The hyperfine ground state of a quantum dot with 46 nuclei

A spin 1/2, S₁, has H = Σ A S₁·I (model values, MHz) with 4 × ¹¹⁵In (I = 9/2, A = 50), 6 × ⁷⁵As (I = 3/2, A = 6), 12 × ²⁷Al (I = 5/2, A = 5), 12 × ²⁷Al (I = 5/2, A = 4) and 12 × ²⁷Al (I = 5/2, A = 2). Bound the lowest energy E₀.

Bounds are rounded outwards (lower ones down, upper ones up), term by term in the sums for δ. Errors come from the printed bounds.

E₀ is at least the sum of the minima of H's parts, and for spins a ≤ b a dot product lies between −a(b+1) and ab. Nucleus by nucleus, E₀ ≥ −4×50×(1/2)×(9/2 + 1) − 6×6×(1/2)×(3/2 + 1) − 12×5×(1/2)×(5/2 + 1) − 12×4×(1/2)×(5/2 + 1) − 12×2×(1/2)×(5/2 + 1) = −826.

Call the groups' total spins S₂ to S₆. A star of bonds has no sign problem, so by Perron–Frobenius the ground state has each at its largest size, K = 4×9/2 = 18 for S₂, 6×3/2 = 9 for S₃, 12×5/2 = 30 for S₄, 12×5/2 = 30 for S₅ and 12×5/2 = 30 for S₆. Lieb–Mattis gives its total spin, S = |18 + 9 + 30 + 30 + 30 − 1/2| = 233/2. The collinear state gives E₀ ≤ −(1/2)×(50×18 + 6×9 + 5×30 + 4×30 + 2×30) = −642, and group by group E₀ ≥ −50×(1/2)×(18 + 1) − 6×(1/2)×(9 + 1) − 5×(1/2)×(30 + 1) − 4×(1/2)×(30 + 1) − 2×(1/2)×(30 + 1) = −675.5.

Slice the couplings into nested layers, each with one coupling to a sum of spins S(…):
  44 S₁·S₂ ≥ −44×(1/2)×(18 + 1) = −418
  S₁·S(2,3) ≥ −1×(1/2)×(27 + 1) = −14
  S₁·S(2,3,4) ≥ −1×(1/2)×(57 + 1) = −29
  2 S₁·S(2,3,4,5) ≥ −2×(1/2)×(87 + 1) = −88
  2 S₁·S(2…6) ≥ −2×(1/2)×(117 + 1) = −118
So E₀ ≥ −667.

For spin 1/2 and A > 0 the ground state has every group up and the central spin down, mixed with single flip-flops. Its energy is −ΣAK/2 − δ, where the secular equation reads δ = Σ A²K/(2ΣAK + 2δ − A). Here 2ΣAK = 2568 and A²K = 50²×18 = 45000, 6²×9 = 324, 5²×30 = 750, 4²×30 = 480, 2²×30 = 120. The right side falls with δ, so upper and lower bounds alternate, starting from half the largest A:
  δ ≤ 25 gives δ ≥ 45000/2568 + 324/2612 + 750/2613 + 480/2614 + 120/2616 ≥ 17.52 + 0.12 + 0.28 + 0.18 + 0.04 = 18.14
  δ ≥ 18.14 gives δ ≤ 45000/2554.28 + 324/2598.28 + 750/2599.28 + 480/2600.28 + 120/2602.28 ≤ 17.62 + 0.13 + 0.29 + 0.19 + 0.05 = 18.28
So E₀ ≥ −(2568/4 + 18.28) = −660.28, and E₀ ≤ −660.14.

From above, couple spins of sizes a and b to c (a ⊗ b → c), step by step. In a coupled state Sᵢ acts as gᵢS(X) (projection theorem), with g = 1 at first. Joining X to Y adds the energy G times the product S(X)·S(Y), where G = Σ A gᵢgⱼ over the bonds between them:
  Align S(3,4,5,6) to 99: g = 1/11 for spin 9 and 10/33 for spin 30.
  S₁ with S₂, 1/2 ⊗ 18 → 35/2: product (323.75 − 0.75 − 342)/2 = −9.5, G = 50, energy −475; g scales by (0.75 − 9.5)/323.75 = −1/37 and 38/37.
  S(1,2) with S(3,4,5,6), 35/2 ⊗ 99 → 233/2: product (13688.75 − 323.75 − 9900)/2 = 1732.5, G = 6×(−1/37)×(1/11) + 5×(−1/37)×(10/33) + 4×(−1/37)×(10/33) + 2×(−1/37)×(10/33) = −128/1221, energy −6720/37.
So E₀ ≤ −475 − 6720/37 = −24295/37, with S = 233/2.

Diagonalizing 6 states certifies −660.260 ≤ E₀ ≤ −660.259 MHz. Measured from the upper end, and relative to the 18.259 that it gains below the collinear state, the errors are 908% for nuclei, 83% for groups, 37% for layers, 0.12% for δ's lower bound on E₀ and 20% for the coupled state. At total Sᶻ = 233/2, ⟨Sᶻ⟩ ≈ −0.486 for S₁, 17.986 for S₂, 9.000 for S₃, 30.000 for S₄, 30.000 for S₅ and 30.000 for S₆.